Three charges, L = 1 with even parity: a lower bound from the local energy, built term by term

Particles 1, 2 and 3 move with masses 1, 1 and 4 and charges −1, −1 and 4, and their centre of mass is at rest. The distances of 1 and 2 from 3 are a and b, and from each other u. Throughout, ∇² stands for Σ∇ᵢ²/mᵢ and ∇f·∇g for Σ∇ᵢf·∇ᵢg/mᵢ, summed over the moving particles. E is the lowest level with orbital angular momentum 1 and even parity. In units with ħ = 1, in which the Coulomb energy of unit charges at unit distance is 1,
  H = −∇²/2 + V, with V = −4/a − 4/b + 1/u.
A large variational calculation gives E ≈ −2.70880 (computed), and the continuum for this symmetry starts at −1.6 (the symmetry rules out s orbitals). The task is to prove a lower bound without a basis set.

Use Hylleraas's coordinates s = a + b, t = a − b and u. Let p = ab, and let c = (a² + b² − u²)/(2ab) be the cosine of the angle at 3. So V = 1/u − 4s/p, and the configurations are |t| ≤ u ≤ s. The Cartesian coordinates x₁, y₁, x₂, y₂ are measured from 3. The lowest state with angular momentum 0 about the z axis is unique and has no nodes beyond those that its symmetry forces, so it is χ times a function of s, t and u that is even in t, where χ = x₁y₂ − y₁x₂. As ∇²χ = 0, ∇²(χf) = χΔf, where Δf = ∇²f + 2∇χ·∇f/χ. Then
  |∇s|² = 5/2 + c/2, |∇t|² = 5/2 − c/2, |∇u|² = 2, ∇s·∇t = 0, ∇s·∇u = s(1 − c)/u, ∇t·∇u = t(1 + c)/u, Δs = 5s/p, Δt = −5t/p, Δu = 8/u.

The local energy of φ = χ exp(−S) is
  W = Hφ/φ = V + ΔS/2 − |∇S|²/2.
For any state ψ of this form, integration by parts gives ⟨ψ|H − W|ψ⟩ = ∫|∇ψ − ψ∇φ/φ|²/2 ≥ 0, so E ≥ inf W (Barta's inequality). Here S must be finite inside the region. It may have cusps, but no kink across a surface, which would add a delta function to W. W is concave in the coefficients of S, so optimizing them is a convex problem with one constraint for each configuration, and only a few constraints are active. Adding a multiple of f to S changes W at the rate Δf/2 − ∇S·∇f. It can raise the best bound by at most its coefficient times the sum of these rates, weighted by the active constraints' Lagrange multipliers. Limits are for ε → 0⁺. Where W diverges, the constraint is that its leading coefficient is not negative, and the rates are those of that coefficient. The rates use the printed coefficients. Multipliers and optimized values are only computed. The multipliers add up to 1, apart from those where W diverges, and negligible ones are left out. “Proved” means that W ≥ the bound, with its denominators cleared, was verified rigorously for all configurations by Bernstein subdivision. Proved bounds are rounded down, and the gaps and their percentages come from the bounds and E as printed.

Start with S = αs + βu, for which
  W = (4β + 1)/u − 5α²/4 − β² − αβs(1 − c)/u + (5α − 8)s/(2p) − α²c/4.
With β = 0 and α = 1.6, E ≥ −3.84 is proved, which leaves a gap of 1.1 to the computed E.
At the optimum, the active constraints are:
  (1) s = 2/ε, t = 1/ε, u = 1/ε (both far away, in line on the same side of 3): W → −3α²/2 − β², multiplier 1
  (2) s = 2 + ε, t = 2, u = 2 (particle 2 at 3, in line on the same side of 3): εW → 5α − 8, multiplier 0.96

Each new term comes from a scan of simple ones, with constants sized from the variational wave function. Every candidate in turn is added, with all the coefficients roughly optimized, and one is picked by how much of the gap it closes, with a penalty for a long Δf. The other candidates shown are sampled afterwards, favouring those that gain, but leaving out any that beat it or nearly tie. Pairs of the candidates shown are tried too, though some may be skipped. A pair is kept only if it looks clearly better than those tried that include the term picked and have no tiny coefficient. The search also tries dropping a term that it added earlier, or changing any constant in it. These tries are reported only when they are adopted.

Round 1. About 90 candidates are tried for a term γf, including these:
  f = s²/(3 + s), Δf = (5 + c)/(3 + s) + 10s²/(p(3 + s)) − 2s(5 + c)/(3 + s)² − 5s³/(p(3 + s)²) + s²(5 + c)/(3 + s)³.
  f = t²/(s + u), Δf = 2(2s²u − 8st² − 20t²u + u³)/(u(s + u)(s² − t²)).
  f = ln(5 + a) + ln(5 + b), Δf = 5/(a(5 + a)) − 5/(4(5 + a)²) + 5/(b(5 + b)) − 5/(4(5 + b)²).
  f = s²/(10 + s), Δf = (5 + c)/(10 + s) + 10s²/(p(10 + s)) − 2s(5 + c)/(10 + s)² − 5s³/(p(10 + s)²) + s²(5 + c)/(10 + s)³.
With all the coefficients optimized again:
  f | rates at (1), (2) | weighted sum | best γ | bound
  s²/(3 + s) | −4.8, 3.2 | −1.7 | no gain (meaning under about 1% of what is left to gain)
  t²/(s + u) | 0.53, −6.3 | −5.5 | −0.14 | −3.22
  ln(5 + a) + ln(5 + b) | 0, 1 | 0.96 | 6.5 | −2.90
  s²/(10 + s) | −4.8, 1.5 | −3.4 | no gain
Keep ln(5 + a) + ln(5 + b), so that S = αs + βu + γ(ln(5 + a) + ln(5 + b)).
With γ = 7, β = 0.14 and α = 0.34, E ≥ −2.9 is proved, which leaves a gap of 0.19.
At the optimum, the active constraint is:
  (1) s = 3.3, t = 1.54, u = 2.36 (76° apart as seen from 3): multiplier 1

Round 2. About 90 candidates are tried for a term δf, including these:
  f = t²/(s + u).
  f = t⁴/(1 + s)³, Δf = 6t²(5 − c)/(1 + s)³ − 20t⁴/(p(1 + s)³) − 15st⁴/(p(1 + s)⁴) + 6t⁴(5 + c)/(1 + s)⁵.
  f = t²/s, Δf = (5 − c)/s + t²(5 + c)/s³ − 15t²/(sp).
  f = st²/(s² + t²), Δf = 2s(2s⁶ − 36s⁴t² + s⁴u² − 22s²t⁴ − 4s²t²u² + 16t⁶ + 3t⁴u²)/((s² + t²)³(s² − t²)).
Two more from the sample are left out, because their weighted sums of rates are unreliable.
With all the coefficients optimized again:
  f | rate at (1) | best δ | bound
  t²/(s + u) | −0.46 | −0.18 | −2.818
  t⁴/(1 + s)³ | 0.18 | 0.019 | −2.894
  t²/s | −0.63 | −0.094 | −2.840
  st²/(s² + t²) | −0.86 | −0.073 | −2.878
Keep t²/(s + u), so that S = αs + βu + γ(ln(5 + a) + ln(5 + b)) + δt²/(s + u).
With δ = −0.18, γ = 1.6, β = 0.13 and α = 1.163, E ≥ −2.819 is proved, which leaves a gap of 0.11.
At the optimum, the active constraints are:
  (1) s = 4.68, t = 2.59, u = 3.27 (62° apart as seen from 3): multiplier 0.51
  (2) s = 2.21, t = 0.02, u = 1.69 (100° apart as seen from 3): multiplier 0.49

Round 3. About 80 candidates are tried for a term ηf, including these:
  f = u²/(1 + s), Δf = 20/(1 + s) + 4s(c − 1)/(1 + s)² − 5su²/(p(1 + s)²) + u²(5 + c)/(1 + s)³.
  f = u²/(10 + s)³, Δf = 20/(10 + s)³ + 12s(c − 1)/(10 + s)⁴ − 15su²/(p(10 + s)⁴) + 6u²(5 + c)/(10 + s)⁵.
  f = u²/(50 + s²), Δf = 20/(50 + s²) + 8s²(c − 1)/(50 + s²)² − u²(5 + c)/(50 + s²)² − 10s²u²/(p(50 + s²)²) + 4s²u²(5 + c)/(50 + s²)³.
  f = s², Δf = 5 + 10s²/p + c. It makes ε²W → −6η² at s = 1/ε + 2, t = 0, u = 2, so η = 0.
  f = ln(50 + s²), Δf = (5 + c)/(50 + s²) + 10s²/(p(50 + s²)) − 2s²(5 + c)/(50 + s²)².
With all the coefficients optimized again:
  f | rates at (1), (2) | weighted sum | best η | bound
  u²/(1 + s) | 0.71, 0.0084 | 0.37 | 0.17 | −2.766
  u²/(10 + s)³ | 0.0013, 0.000078 | 0.00070 | 90 | −2.775
  u²/(50 + s²) | 0.042, 0.019 | 0.031 | 1.7 | −2.789
  ln(50 + s²) | −0.100, 0.107 | 0.0014 | no gain
Keep u²/(1 + s), so that S = αs + βu + γ(ln(5 + a) + ln(5 + b)) + δt²/(s + u) + ηu²/(1 + s).
With η = 0.17, δ = −0.17, γ = 2.1, β = −0.079 and α = 1.138, E ≥ −2.768 is proved, which leaves a gap of 0.059.
At the optimum, the active constraints are:
  (1) s = 2.6, t = 0, u = 2 (101° apart as seen from 3): multiplier 0.66
  (2) s = 4.9, t = 2.3, u = 2.7 (38° apart as seen from 3): multiplier 0.31
  (3) s = 2.1, t = 0, u = 2.1 (in line on opposite sides of 3): multiplier 0.02
  (4) s = 1/ε + 0.2, t = 1/ε, u = 1/ε + 0.2 (particle 1 far away, in line on opposite sides of 3): multiplier 0.01
  (5) s = ε, t = 0, u = ε (both at 3, in line on opposite sides of 3): εW → 10α + 4β + 2γ + 3δ/2 − 15, multiplier 0.0048
Constraint (3) lies on s = u, t = 0, where
  W = (20α + 8β + 3δ − 30)/(2u) + 10η/(1 + u) − 14ηu/(1 + u)² + 2ηu²/(1 + u)³ + 10γ/(u(5 + 0.5u)) − 5γ/(4(5 + 0.5u)²) − (α + β + 2ηu/(1 + u) − ηu²/(1 + u)² + γ/(5 + 0.5u))².

Round 4. About 80 candidates are tried for a term ζf, including these:
  f = t²u/(1 + s)³, Δf = 4t²(3 + c)/(u(1 + s)³) + u(5 − c)/(1 + s)³ − 10t²u/(p(1 + s)³) + 6st²(c − 1)/(u(1 + s)⁴) − 15st²u/(p(1 + s)⁴) + 6t²u(5 + c)/(1 + s)⁵.
  f = t²/(5 + s + u), Δf = (5 − c)/(5 + s + u) − 10t²/(p(5 + s + u)) − 4t²(3 + c)/(u(5 + s + u)²) − 5st²/(p(5 + s + u)²) + 4st²(1 − c)/(u(5 + s + u)³) + t²(9 + c)/(5 + s + u)³.
  f = t²/(1 + s)², Δf = (5 − c)/(1 + s)² − 10t²/(p(1 + s)²) − 10st²/(p(1 + s)³) + 3t²(5 + c)/(1 + s)⁴.
  f = ln(20 + s² + t²), Δf = 2(500 + 19s² + 19t² + 2u²)/(20 + s² + t²)².
  f = s²/(10 + s).
  f = 1/(20 + s + u), Δf = −8/(u(20 + s + u)²) − 5s/(p(20 + s + u)²) + (9 + c)/(20 + s + u)³ + 4s(1 − c)/(u(20 + s + u)³).
With all the coefficients optimized again:
  f | rates at (1), (2), (3), (4), (5) | weighted sum | best ζ | bound
  t²u/(1 + s)³ | 0.11, 0.11, 0.21, 0, 0 | 0.11 | 0.016 | −2.765
  t²/(5 + s + u) | 0.27, −0.23, 0.33, −29, 0 | −0.18 | −0.24 | −2.757
  t²/(1 + s)² | 0.20, 0.035, 0.31, 0, 0 | 0.15 | 0.040 | −2.764
  ln(20 + s² + t²) | 0.19, −0.36, 0.46, 0, 0 | 0.023 | no gain
  s²/(10 + s) | 0.22, −0.73, 0.63, 22, 0 | 0.15 | 0.023 | −2.764
  1/(20 + s + u) | 0.00074, 0.00094, −0.00017, 0, −0.035 | 0.00061 | 32 | −2.762
Keep t²/(5 + s + u), so that S = αs + βu + γ(ln(5 + a) + ln(5 + b)) + δt²/(s + u) + ηu²/(1 + s) + ζt²/(5 + s + u).
With ζ = −0.24, η = 0.163, δ = −0.05, γ = 1.8, β = −0.07 and α = 1.18, E ≥ −2.76 is proved, which leaves a gap of 0.051.
At the optimum, the active constraints are:
  (1) s = 3.8, t = 1.42, u = 2.28 (61° apart as seen from 3): multiplier 0.72
  (2) s = 2.19, t = 0.66, u = 2.19 (in line on opposite sides of 3): multiplier 0.28
  (3) s = ε + ε², t = ε, u = ε (both at 3, in line on the same side of 3): ε²W → 5α + γ − 25δ/4 − 8, multiplier 0.0068
  (4) s = ε, t = 0, u = ε (both at 3, in line on opposite sides of 3): εW → 10α + 4β + 2γ + 3δ/2 − 15, multiplier 0.0064

Round 5. About 70 candidates are tried for a term κf, including these:
  f = t²/s.
  f = ln(1 + s − u), Δf = −8/(u(1 + s − u)) + 5s/(p(1 + s − u)) − (9 + c)/(2(1 + s − u)²) + 2s(1 − c)/(u(1 + s − u)²).
  f = t²u/s², Δf = 8t²(1 + c)/(s²u) + u(5 − c)/s² + 3t²u(5 + c)/s⁴ − 20t²u/(s²p).
  f = u/(10 + s)², Δf = 8/(u(10 + s)²) + 4s(c − 1)/(u(10 + s)³) − 10su/(p(10 + s)³) + 3u(5 + c)/(10 + s)⁴.
  f = 1/(20 + s + u).
  f = u/(3 + s)², Δf = 8/(u(3 + s)²) + 4s(c − 1)/(u(3 + s)³) − 10su/(p(3 + s)³) + 3u(5 + c)/(3 + s)⁴.
With all the coefficients optimized again:
  f | rates at (1), (2), (3), (4) | weighted sum | best κ | bound
  t²/s | 0.091, 0.48, −15, 3 | 0.12 | 0.013 | −2.757
  ln(1 + s − u) | −0.78, 3.2, 5, 6 | 0.41 | 0.063 | −2.748
  t²u/s² | 0.44, 0.19, −20, 3 | 0.25 | 0.0039 | −2.757
  u/(10 + s)² | 0.0039, −0.015, 0, 0.04 | −0.0011 | −6.2 | −2.754
  1/(20 + s + u) | 0.0010, −0.00049, −0.013, −0.035 | 0.00027 | 36 | −2.752
  u/(3 + s)² | 0.026, −0.12, 0, 0.44 | −0.012 | −0.15 | −2.757
Keep ln(1 + s − u), so that S = αs + βu + γ(ln(5 + a) + ln(5 + b)) + δt²/(s + u) + ηu²/(1 + s) + ζt²/(5 + s + u) + κ ln(1 + s − u).
With κ = 0.06, ζ = −0.3, η = 0.23, δ = −0.02, γ = 1.6, β = −0.1143 and α = 1.195, E ≥ −2.749 is proved, which leaves a gap of 0.040.
At the optimum, the active constraints are:
  (1) s = 2.96, t = 1.04, u = 2.32 (97° apart as seen from 3): multiplier 0.78
  (2) s = 4.3, t = 1.9, u = 1.9 (in line on the same side of 3): multiplier 0.19
  (3) s = 1/ε + 3.8, t = 1/ε, u = 1/ε + 3.8 (particle 1 far away, in line on opposite sides of 3): multiplier 0.03
  (4) s = ε, t = 0, u = ε (both at 3, in line on opposite sides of 3): εW → 10α + 4β + 2γ + 3δ/2 + 6κ − 15, multiplier 0.012
Constraint (3) lies on s = 1/ε + ℓ, t = 1/ε, u = 1/ε + ℓ for some ℓ, where
  W → (20α − 25δ − 25ζ − 20η + 20κ − 32)/(4ℓ) + 5γ/(ℓ(5 + 0.5ℓ)) − 5γ/(8(5 + 0.5ℓ)²) − (α + β − 0.5δ − 0.5ζ + η + 0.5γ/(5 + 0.5ℓ))² − 3(δ + ζ − 0.5γ/(5 + 0.5ℓ))²/2.

Round 6. About 70 candidates are tried for a term νf, including these:
  f = u³/(3 + s)³, Δf = 36u/(3 + s)³ + 18su(c − 1)/(3 + s)⁴ − 15su³/(p(3 + s)⁴) + 6u³(5 + c)/(3 + s)⁵.
  f = st²/(20 + s² + t²), Δf = s(5 − c)/(20 + s² + t²) − 5st²/(p(20 + s² + t²)) + 2st²(c − 20)/(20 + s² + t²)² − 10s³t²/(p(20 + s² + t²)²) + 10st⁴/(p(20 + s² + t²)²) + 4s³t²(5 + c)/(20 + s² + t²)³ + 4st⁴(5 − c)/(20 + s² + t²)³.
  f = u³/(1 + s)³, Δf = 36u/(1 + s)³ + 18su(c − 1)/(1 + s)⁴ − 15su³/(p(1 + s)⁴) + 6u³(5 + c)/(1 + s)⁵.
  f = t²/s.
With all the coefficients optimized again:
  f | rates at (1), (2), (3), (4) | weighted sum | best ν | bound
  u³/(3 + s)³ | −0.0099, 0.11, 0, 0 | 0.013 | 0.68 | −2.743
  st²/(20 + s² + t²) | −0.037, −0.31, −0.0040, 0 | −0.088 | −0.11 | −2.741
  u³/(1 + s)³ | −0.036, 0.31, 0, 0 | 0.031 | 0.25 | −2.745
  t²/s | 0.11, −0.081, 1.8, 3 | 0.16 | 0.027 | −2.744
Keep st²/(20 + s² + t²), so that S = αs + βu + γ(ln(5 + a) + ln(5 + b)) + δt²/(s + u) + ηu²/(1 + s) + ζt²/(5 + s + u) + κ ln(1 + s − u) + νst²/(20 + s² + t²).
With ν = −0.1, κ = 0.09, ζ = −0.2, η = 0.25, δ = −0.02, γ = 1.3, β = −0.117 and α = 1.236, E ≥ −2.742 is proved, which leaves a gap of 0.033.

So far, S = 1.236s − 0.117u + 1.3(ln(5 + a) + ln(5 + b)) − 0.02t²/(s + u) + 0.25u²/(1 + s) − 0.2t²/(5 + s + u) + 0.09 ln(1 + s − u) − 0.1st²/(20 + s² + t²)
gives E ≥ −2.742. The gap is 2.9% of the first one, and 3.0% of the binding energy. Optimized, all the terms give −2.741, and leaving out one that was added earlier would give:
  without ln(5 + a) + ln(5 + b): −2.798
  without t²/(s + u): −2.745
  without u²/(1 + s): −2.799
  without t²/(5 + s + u): −2.763
  without ln(1 + s − u): −2.755

The search went further. Those steps are left out, as each gained little or was not proved, but they did lead to a better bound. The best one proved is E ≥ −2.739, which leaves a gap of 0.030, and comes from
  S = 1.2701s − 0.1263u + 1.01(ln(5 + a) + ln(5 + b)) − 0.05t²/(s + u) + 0.26u²/(1 + s) − 0.15t²/(5 + s + u) + 0.11 ln(1 + s − u) − 0.13st²/(20 + s² + t²) + 0.05u/(1 + s)².